Ising complete graph of five spins with a mode that stretches one bond and shortens another

With Pauli matrices X, Y, Z, and no cut-off on the quanta, whose energy is the unit,
H = h + a†a + gV(a + a†), g = 0.5,
h = X₁ + X₂ + X₃ + X₄ + X₅ + 0.5(Z₁Z₂ + Z₁Z₃ + Z₁Z₄ + Z₁Z₅ + Z₂Z₃ + Z₂Z₄ + Z₂Z₅ + Z₃Z₄ + Z₃Z₅ + Z₄Z₅),
V = −Z₁Z₄ + Z₁Z₅.
Enclose the lowest energy E.

Bounds are rounded outwards (lower ones down, upper ones up). Gaps come from the printed numbers.

h has the lowest level −5.361. With |A|² = A†A, dropping |a + gV|² leaves h − 0.25V² ≥ −5.982, where
V² = 2 − 2Z₄Z₅.
The bound ignores the commutators
C = [h, V] = 2i(Y₁Z₄ + Z₁Y₄ − Y₁Z₅ − Z₁Y₅),
D = [V, C] = −8X₁ − 4(X₄ + X₅) + 8X₁Z₄Z₅,
C†C = 16 + 8(X₁X₄ + X₁X₅ − Y₄Y₅ − Z₄Z₅).

Eigenstates have ⟨[H, Va]⟩ = ⟨(C − V)a − gV²⟩ = 0. Adding cg times this and its adjoint turns the square into |a + g(1 − c)V − gcC|², and leaves h − g²[(1 + c²)V² − c(1 − c)D + c²C†C]. Its lowest level, a lower bound on E for any c, is at least −5.792 at c = 0.05, −5.668 at 0.1, −5.608 at 0.15, −5.612 at 0.2 and −5.680 at 0.25 (near the best of eleven values tried, 20 ms in all). For c = 0.15 the operator is
h − 0.255625V² + 0.031875D − 0.005625C†C = −0.60125 + 0.745X₁ + X₂ + X₃ + 0.8725(X₄ + X₅) + 0.5(Z₁Z₂ + Z₁Z₃ + Z₁Z₄ + Z₁Z₅ + Z₂Z₃ + Z₂Z₄ + Z₂Z₅ + Z₃Z₄ + Z₃Z₅) − 0.045(X₁X₄ + X₁X₅ − Y₄Y₅) + 1.05625Z₄Z₅ + 0.255X₁Z₄Z₅.

The adiabatic bound works with the coordinate q = (a + a†)/2 instead. The zero-point energy of an oscillator of frequency κ gives a†a ≥ (1 − κ²)q² − (1 − κ)/2, and what is left can be minimized at each q. The lowest level of h + qV is concave in q, so it lies above its chords, and its slope is at most 2 in size. At q = 0, ±0.2, …, ±1.2 it is at least −5.361, −5.386, −5.46, −5.582, −5.747, −5.953, −6.193. With κ = 0.6 the worst piece is −5.361 − 0.125q + 0.64q² − 0.2, at q ≈ 0.098, so E ≥ −5.568. A finer and wider grid gives −5.553 at κ = 0.65, and a coherent state at q = 0 gives E ≤ −5.360.

Ritz gives −5.481 with 1 quantum, −5.5019 with 2 and −5.50671 with 4. From below, E ≥ x if every 32×32 pivot Fₙ = h + n − x − (n + 1)g²VFₙ₊₁⁻¹V is positive, where a completed square shows Fₙ ≥ n/2 for large n. With that and Ritz at 17 quanta, E is in [−5.5068241, −5.5068240] (70 ms). Relative to the shift from h's level (≈ 0.146) the gaps are 325% (square), 69% (commutator) and 32% (adiabatic).

uncertified means | h | V² | D | C†C
lowest level at c = 0 | −5.30 | 2.72 | 17.77 | 29.90
at c = 0.15 | −5.33 | 2.55 | 17.17 | 30.12
Ritz state, with ⟨a†a⟩ ≈ 0.069 | −5.22 | 2.44 | 15.59 | 30.46

As g varies, with the lower bounds on the left:
g | square | commutator (c) | adiabatic (κ) | E | coherent state
0.125 | −5.397 | −5.375 (0.15) | −5.371 (0.98) | [−5.369, −5.368] | −5.360
0.25 | −5.505 | −5.418 (0.15) | −5.402 (0.92) | [−5.393, −5.392] | −5.360
0.375 | −5.695 | −5.494 (0.15) | −5.462 (0.8) | [−5.436, −5.435] | −5.360
0.5 | −5.982 | −5.608 (0.15) | −5.553 (0.65) | [−5.507, −5.506] | −5.360
0.75 | −6.905 | −6.000 (0.15) | −6.084 (0.15) | [−5.848, −5.847] | −5.625
1 | −8.375 | −7.516 (0.1) | −7.536 (0.05) | [−7.085, −7.084] | −7.051